Three-index conditions on a few orbitals: metaboric acid (HOBO), (8e, 8o)

The model geometry is planar Cs, with these bond lengths in Å: B–O1 1.32; B–O2 1.21; O1–H 0.96. Angles: O1–B–O2 180°, H–O1–B 117°. H is the Coulomb Hamiltonian of 8 electrons in the 8 natural orbitals of a ¹A′ CASSCF/STO-3G solution, with 7 inner orbitals (6 a′, 1 a″) kept full. This finite model is defined by its integrals in double precision, and its lower bounds say nothing about the continuum.

Orbitals (Cs labels; main atomic weights):
1 (a′): σ(B–O1); O1 2p 67%, B 2p 15%
2 (a′): σ(B–O2); O2 2p 68%, B 2p 15%
3 (a″): π(B–O2); O2 2p 76%, B 2p 22%
4 (a′): in-plane π(B–O2); O2 2p 73%, B 2p 26%
5 (a′): in-plane π*(B–O2); B 2p 68%, O2 2p 27%
6 (a″): π*(B–O); B 2p 69%, O2 2p 24%
7 (a′): σ*(B–O); B 2s 65%, O2 2p 14%
8 (a′): σ*(B–O); B 2p 58%, O1 2p 14%

The determinant Φ with occupations |22220000⟩ lies at −172.6990 hartree. E is H's lowest singlet eigenvalue, in millihartree (mEh) from there, and −E will be called the correlation energy. On which orbitals must T1 and T2′ be imposed to mend the DQG lower bound?

Energy bounds are rounded outwards (lower ones down, upper ones up). The gaps and percentages that follow come from the printed numbers.

⟨H⟩ is linear in the one- and two-electron density matrices (the moments), so its minimum under conditions that every state obeys is a lower bound, here certified in interval arithmetic. The minimizing moments are called the optimum. With annihilators a, occupations n = a†a and their total N, ⟨B†B⟩ ≥ 0 for any linear combination B of monomials aa (D), a†a† (Q) or a†a (G). For aaa (T1) or a†aa (T2), the three-electron terms cancel in ⟨B†B + BB†⟩ ≥ 0. T2′ is ⟨B†B + CC†⟩ ≥ 0, where C is of type a†aa and B adds single annihilators to it. The moments are spin-invariant, and obey the sum rules ⟨X(N − 8)⟩ = ⟨XS_z⟩ = 0 for X = 1 or a†a.

Full CI (924 ¹A′ functions) gives a state Ψ with the leading weights |22220000⟩ 0.926, |22111100⟩ 0.019, |22202000⟩ 0.014, |22020200⟩ 0.010, |21211010⟩ 0.0071, |21120110⟩ 0.0065 and occupations 1.986, 1.977, 1.946, 1.938, 0.062, 0.054, 0.029, 0.009. Ψ proves E ≤ −124.899 and is numerically exact, so a lower bound's gap to that is its own slack. DQG gives E ≥ −135.86 in 0.8 s, a gap of 10.961 mEh, or 8.8% of the correlation energy.

Restricted to k orbitals, T1 and T2′ are matrices with one row for each operator, or k(2k² − k + 1) spin-adapted rows. The DQG optimum, with (uncertified) occupations 1.982, 1.973, 1.938, 1.930, 0.070, 0.061, 0.034, 0.011, violates them by over 10⁻⁵ on 6 of the 28 pairs, 31 of the 56 triples and 60 of the 70 quadruples of orbitals. An eigenvalue is the least value of a condition's mean square over B with coefficients of norm 1. Each line below adds the conditions on one of the most violated sets to DQG, or on all sets of a size at once, as separate matrices.
orbitals | rows | lowest eigenvalue | E ≥ | DQG gap closed
{1,2} | 14 | −0.00063 | −135.85 | 0.1%
{1,7} | 14 | −0.00049 | −135.84 | 0.2%
{1,2,6} | 48 | −0.0018 | −135.78 | 0.7%
{1,2,3} | 48 | −0.0017 | −135.79 | 0.6%
{1,4,6} | 48 | −0.0015 | −135.84 | 0.2%
{1,2,7,8} | 116 | −0.0038 | −134.18 | 15%
{1,6,7,8} | 116 | −0.0029 | −135.55 | 2.8%
{1,2,4,6} | 116 | −0.0029 | −135.69 | 1.6%
{1,4,5,8} | 116 | −0.0028 | −135.69 | 1.6%
all pairs | 392 | – | −135.80 | 0.5%
all triples | 2688 | – | −135.54 | 2.9%
all quadruples | 8120 | – | −133.42 | 22%

Now grow the best of those quadruples, 1 [σ(B–O1)], 2 [σ(B–O2)] and 7, 8 [σ*(B–O)], by adding each time the orbital that exposes the lowest eigenvalue. The DQG optimum violates T1 on the set. Take B₁ = a₈↑a₇↑a₂↑ and B₂ = a₈↑a₇↑a₁↑ (braces are anticommutators).
rounded mean of | Ψ | DQG
{B₁†, B₁} = n₂↑n₇↑n₈↑ + (1−n₂↑)(1−n₇↑)(1−n₈↑) = 1 − n₂↑ − n₇↑ − n₈↑ + n₂↑n₇↑ + n₂↑n₈↑ + n₇↑n₈↑ | 0.0013 | 0.0002
{B₂†, B₂} = n₁↑n₇↑n₈↑ + (1−n₁↑)(1−n₇↑)(1−n₈↑) | 0.0010 | −0.0001
{B₁†, B₂} = [n₇↑n₈↑ − (1−n₇↑)(1−n₈↑)]a†₂↑a₁↑ = −(1 − n₇↑ − n₈↑)a†₂↑a₁↑ | 0.0009 | 0.0020
The last column's −0.0001 for B₂ is already impossible, and the cross term makes it worse. For B = B₁ − B₂, ⟨B†B + BB†⟩ = 0.0002 − 0.0001 − 2×0.0020 = −0.0039, against 0.0005 in Ψ.
The DQG optimum violates T2′ on the set. Take B₁ = a†₂↓a₈↑a₂↑ and B₂ = a†₈↓a₈↑a₇↑.
rounded mean of | Ψ | DQG
{B₁†, B₁} = n₂↑(1−n₂↓)n₈↑ + (1−n₂↑)n₂↓(1−n₈↑) = n₂↓ − n₂↑n₂↓ + n₂↑n₈↑ − n₂↓n₈↑ | 0.00776 | 0.00922
{B₂†, B₂} = n₇↑n₈↑(1−n₈↓) + (1−n₇↑)(1−n₈↑)n₈↓ | 0.00089 | 0.00002
{B₁†, B₂} = [n₈↑ + (1−n₈↑)]a†₂↑a†₈↓a₇↑a₂↓ = a†₂↑a†₈↓a₇↑a₂↓ | 0.00171 | 0.00200
In the last column the cross term's size exceeds the Cauchy–Schwarz limit √(0.00922×0.00002) = 0.00043. For B = B₁ − 3B₂, ⟨B†B + BB†⟩ = 0.00922 + 9×0.00002 − 6×0.00200 = −0.00260, against 0.00551 in Ψ. With 116 rows on {1,2,7,8} (0.8 s), E ≥ −134.18: 15% of the DQG gap is closed.

Adding orbital 3, 4, 5 or 6 would expose an eigenvalue of −0.0023, −0.0023, −0.0014 or −0.0029, so 6 [π*(B–O)] is next. The previous optimum violates T1 on the enlarged set. Take B₁ = a₇↓a₆↑a₁↑ and B₂ = a₈↓a₆↑a₁↑.
rounded mean of | Ψ | optimum
{B₁†, B₁} = n₁↑n₆↑n₇↓ + (1−n₁↑)(1−n₆↑)(1−n₇↓) = 1 − n₁↑ − n₆↑ − n₇↓ + n₁↑n₆↑ + n₁↑n₇↓ + n₆↑n₇↓ | 0.0068 | 0.0044
{B₂†, B₂} = n₁↑n₆↑n₈↓ + (1−n₁↑)(1−n₆↑)(1−n₈↓) | 0.0037 | 0.0003
{B₁†, B₂} = [n₁↑n₆↑ − (1−n₁↑)(1−n₆↑)]a†₇↓a₈↓ = −(1 − n₁↑ − n₆↑)a†₇↓a₈↓ | −0.0036 | −0.0034
In the last column the cross term's size exceeds the Cauchy–Schwarz limit √(0.0044×0.0003) = 0.0011. For B = B₁ + B₂, ⟨B†B + BB†⟩ = 0.0044 + 0.0003 − 2×0.0034 = −0.0021, against 0.0033 in Ψ. With 230 rows on {1,2,6,7,8} (0.8 s), E ≥ −133.89: 18% of the DQG gap is closed.

Adding orbital 3, 4 or 5 would expose an eigenvalue of −0.0049, −0.0023 or −0.0023, so 3 [π(B–O2)] is next. The previous optimum violates T1 on the enlarged set. Take B₁ = a₇↓a₇↑a₆↑ and B₂ = a₆↑a₃↓a₃↑.
rounded mean of | Ψ | optimum
{B₁†, B₁} = n₆↑n₇↑n₇↓ + (1−n₆↑)(1−n₇↑)(1−n₇↓) = 1 − n₆↑ − n₇↑ − n₇↓ + n₆↑n₇↑ + n₆↑n₇↓ + n₇↑n₇↓ | 0.9538 | 0.9551
{B₂†, B₂} = n₃↑n₃↓n₆↑ + (1−n₃↑)(1−n₃↓)(1−n₆↑) | 0.0010 | 0.0002
{B₁†, B₂} = [n₆↑ + (1−n₆↑)]a†₇↑a†₇↓a₃↓a₃↑ = a†₇↑a†₇↓a₃↓a₃↑ | −0.0185 | −0.0276
In the last column the cross term's size exceeds the Cauchy–Schwarz limit √(0.9551×0.0002) = 0.0138. For B = B₁ + 23B₂, ⟨B†B + BB†⟩ = 0.9551 + 529×0.0002 − 46×0.0276 = −0.2087, against 0.6318 in Ψ.
The previous optimum violates T2′ on the enlarged set. Take B₁ = a†₆↓a₇↑a₁↓, B₂ = a†₃↓a₇↑a₁↓ and B₃ = a†₃↓a₈↑a₁↓.
rounded mean of | Ψ | optimum
{B₁†, B₁} = n₁↓(1−n₆↓)n₇↑ + (1−n₁↓)n₆↓(1−n₇↑) = n₆↓ − n₁↓n₆↓ + n₁↓n₇↑ − n₆↓n₇↑ | 0.00860 | 0.00940
{B₂†, B₂} = n₁↓(1−n₃↓)n₇↑ + (1−n₁↓)n₃↓(1−n₇↑) | 0.00693 | 0.00519
{B₃†, B₃} = n₁↓(1−n₃↓)n₈↑ + (1−n₁↓)n₃↓(1−n₈↑) | 0.00399 | 0.00197
{B₁†, B₂} = −[n₁↓n₇↑ − (1−n₁↓)(1−n₇↑)]a†₃↓a₆↓ = (1 − n₁↓ − n₇↑)a†₃↓a₆↓ | 0.00126 | 0.00165
{B₁†, B₃} = −[n₁↓ + (1−n₁↓)]a†₃↓a†₇↑a₈↑a₆↓ = −a†₃↓a†₇↑a₈↑a₆↓ | −0.00005 | 0.00090
{B₂†, B₃} = [n₁↓(1−n₃↓) − (1−n₁↓)n₃↓]a†₇↑a₈↑ = (n₁↓ − n₃↓)a†₇↑a₈↑ | −0.00374 | −0.00326
For B = B₁ − 2B₂ − 3B₃, the last column gives ⟨B†B + BB†⟩ = 0.00940 + 4×0.00519 + 9×0.00197 − 4×0.00165 − 6×0.00090 − 12×0.00326 = −0.00323, against 0.02261 in Ψ. With 402 rows on {1,2,3,6,7,8} (1.4 s), E ≥ −132.18: 34% of the DQG gap is closed.

Adding orbital 4 or 5 would expose an eigenvalue of −0.0026 or −0.0020, so 4 [in-plane π(B–O2)] is next. The previous optimum violates T1 on the enlarged set. Take B₁ = a₈↑a₄↑a₂↑, B₂ = a₇↑a₄↑a₂↑ and B₃ = a₆↑a₄↑a₃↑.
rounded mean of | Ψ | optimum
{B₁†, B₁} = n₂↑n₄↑n₈↑ + (1−n₂↑)(1−n₄↑)(1−n₈↑) = 1 − n₂↑ − n₄↑ − n₈↑ + n₂↑n₄↑ + n₂↑n₈↑ + n₄↑n₈↑ | 0.00438 | 0.00359
{B₂†, B₂} = n₂↑n₄↑n₇↑ + (1−n₂↑)(1−n₄↑)(1−n₇↑) | 0.00391 | 0.00144
{B₃†, B₃} = n₃↑n₄↑n₆↑ + (1−n₃↑)(1−n₄↑)(1−n₆↑) | 0.00098 | 0.00108
{B₁†, B₂} = [n₂↑n₄↑ − (1−n₂↑)(1−n₄↑)]a†₈↑a₇↑ = −(1 − n₂↑ − n₄↑)a†₈↑a₇↑ | 0.00315 | 0.00228
{B₁†, B₃} = [n₄↑ + (1−n₄↑)]a†₂↑a†₈↑a₆↑a₃↑ = a†₂↑a†₈↑a₆↑a₃↑ | 0.00008 | 0.00013
{B₂†, B₃} = [n₄↑ + (1−n₄↑)]a†₂↑a†₇↑a₆↑a₃↑ = a†₂↑a†₇↑a₆↑a₃↑ | −0.00073 | −0.00098
For B = B₁ − 2B₂ − B₃, the last column gives ⟨B†B + BB†⟩ = 0.00359 + 4×0.00144 + 0.00108 − 4×0.00228 − 2×0.00013 − 4×0.00098 = −0.00287, against 0.00532 in Ψ.
The previous optimum violates T2′ on the enlarged set. Take B₁ = a†₄↓a₇↑a₁↓ and B₂ = a†₄↓a₈↑a₁↓.
rounded mean of | Ψ | optimum
{B₁†, B₁} = n₁↓(1−n₄↓)n₇↑ + (1−n₁↓)n₄↓(1−n₇↑) = n₄↓ − n₁↓n₄↓ + n₁↓n₇↑ − n₄↓n₇↑ | 0.0073 | 0.0064
{B₂†, B₂} = n₁↓(1−n₄↓)n₈↑ + (1−n₁↓)n₄↓(1−n₈↑) | 0.0041 | 0.0013
{B₁†, B₂} = [n₁↓(1−n₄↓) − (1−n₁↓)n₄↓]a†₇↑a₈↑ = (n₁↓ − n₄↓)a†₇↑a₈↑ | −0.0037 | −0.0036
In the last column the cross term's size exceeds the Cauchy–Schwarz limit √(0.0064×0.0013) = 0.0029. For B = B₁ + 2B₂, ⟨B†B + BB†⟩ = 0.0064 + 4×0.0013 − 4×0.0036 = −0.0028, against 0.0089 in Ψ. With 644 rows on {1,2,3,4,6,7,8} (3.1 s), E ≥ −130.95: 45% of the DQG gap is closed.

Orbital 5 [in-plane π*(B–O2)] comes last. With 968 rows on {1,2,3,4,5,6,7,8} (8.0 s), E ≥ −125.554: 94% of the DQG gap is closed, and 0.655 mEh (0.52% of the correlation energy) is left.

Leaving one orbital out loses part of the full gain, from DQG to T1 and T2′ on all orbitals:
orbital | occupation in Ψ | E ≥ | share of the full gain lost
1 [σ(B–O1)] | 1.986 | −131.93 | 62%
2 [σ(B–O2)] | 1.977 | −132.75 | 70%
3 [π(B–O2)] | 1.946 | −130.60 | 49%
4 [in-plane π(B–O2)] | 1.938 | −130.85 | 51%
5 [in-plane π*(B–O2)] | 0.062 | −130.95 | 52%
6 [π*(B–O)] | 0.054 | −130.47 | 48%
7 [σ*(B–O)] | 0.029 | −133.54 | 77%
8 [σ*(B–O)] | 0.009 | −130.85 | 51%